Four electrons on a sphere

Four electrons move on a continuous sphere of radius R = 1 bohr. In units of R and ħ²/mR², and with angular momenta l, H = Σ½lᵢ² + ΣV over six pairs, with V = 1/r along the chord r. E is the lowest level of symmetry ⁵Pᵉ.

Bounds are rounded outwards (lower ones down, upper ones up). Gaps come from the printed numbers.

Shells l = 0, 1, 2, 3, … have energies 0, 1, 3, 6, … This symmetry first occurs in the configuration sp²d, and has 1, 1, 1, 2, 4, 1, 3, … multiplets at kinetic energies 5, 8, 9, 10, 13, 14, 15, … So r ≤ 2 gives E ≥ 5 + 6 × 0.5 = 8.

In Legendre polynomials 1/r = ΣPₖ and r = 4/3 − (4/5)P₁ − (4/21)P₂ − (4/45)P₃ − … By exchange symmetry and angular momentum J, that state and the first of some other symmetries have these numbers of pairs.
pair | J | ⟨1/r⟩ = ⟨P₀⟩ + ⟨P₁⟩ + … | ⟨r⟩ | ⁵Pᵉ | ⁵Dᵉ | ³Sᵉ | ⁵Fᵉ
sp, antisymmetric | 1 | 1 − 1/3 = 2/3 | 8/5 | 2 | 2 | 3/2 | 2
sp, symmetric | 1 | 1 + 1/3 = 4/3 | 16/15 | 0 | 0 | 1/2 | 0
sd, antisymmetric | 2 | 1 + 0 − 1/5 = 4/5 | 48/35 | 1 | 1 | 1 | 1
p², antisymmetric | 1 | 1 + 0 − 1/5 = 4/5 | 48/35 | 1 | 1 | 0 | 1
p², symmetric | 2 | 1 + 0 + 1/25 = 26/25 | 232/175 | 0 | 0 | 1 | 0
pd, antisymmetric | 1 | 1 − 1/15 + 1/5 − 9/35 = 92/105 | 48/35 | 1/2 | 9/10 | 3/2 | 0
pd, antisymmetric | 2 | 1 + 1/5 − 1/5 − 3/35 = 32/35 | 128/105 | 3/2 | 1/6 | 0 | 2/3
pd, antisymmetric | 3 | 1 − 2/5 + 2/35 − 3/245 = 158/245 | 1208/735 | 0 | 14/15 | 0 | 4/3
pd, symmetric | 1 | 1 + 1/15 + 1/5 + 9/35 = 32/21 | 128/105 | 0 | 0 | 1/2 | 0
For ⁵Pᵉ, first order is 5 + 1 × (1.3333 + 0.8000 + 0.8000 + 0.4381 + 1.3714), so E ≤ 9.743. Bazley's V ≥ Π(ΠV⁻¹Π)⁻¹Π, with Π projecting on this configuration, puts 1/⟨r⟩ for ⟨1/r⟩, giving 5 + 1 × (1.2500 + 0.7292 + 0.7292 + 0.3646 + 1.2305) ≈ 9.304, but the untouched levels start at 8, so only that much is proved.

Projecting V + c on all products under a kinetic cut leaves the others above cut − 6c. For example 1/(V + 4.3) ≈ 0.193 − 0.0270P₁ − 0.0202P₂ − 0.0158P₃ − … Against Rayleigh–Ritz there, relative to the Coulomb shift 4.66:
cut | multiplets | c | lower | upper | gap | time
10 | 3 | 0 | 9.461 | 9.710 | 5.3% | 40 ms
15 | 10 | 0.8 | 9.613 | 9.675 | 1.3% | 0.11 s
20 | 21 | 1.7 | 9.645 | 9.668 | 0.49% | 0.19 s
27 | 49 | 2.8 | 9.6554 | 9.6650 | 0.21% | 0.57 s
36 | 106 | 4.3 | 9.6583 | 9.6646 | 0.14% | 2.6 s
At the last cut c = 0 would give 9.6487. Altogether 9.6583 ≤ E ≤ 9.6646. In the trial state's main configurations, the projected (and trial) state has weight 0.986 (0.986) in sp²d, 0.006 (0.006) in spdf, 0.005 (0.005) in sd³ and 0.003 (0.003) in p²d², and its pairs average P₁ ≈ −0.100 (−0.101), P₂ ≈ −0.106 (−0.107) and P₃ ≈ −0.035 (−0.035).

The same method encloses those other symmetries' lowest levels.
symmetry | first in | first order | lowest level | against E
⁵Dᵉ | sp²d | 5 + 1 × (1.3333 + 0.8000 + 0.8000 + 0.7886 + 0.1524 + 0.6019) ≈ 9.476 | [9.4241, 9.4313] | 0.2270 to 0.2405 below
³Sᵉ | sp²d | 5 + 1 × (1.0000 + 0.6667 + 0.8000 + 1.0400 + 1.3143 + 0.7619) ≈ 10.583 | [10.14, 10.31] | 0.4754 to 0.6517 above
⁵Fᵉ | sp²d | 5 + 1 × (1.3333 + 0.8000 + 0.8000 + 0.6095 + 0.8599) ≈ 9.403 | [9.3512, 9.3565] | 0.3018 to 0.3134 below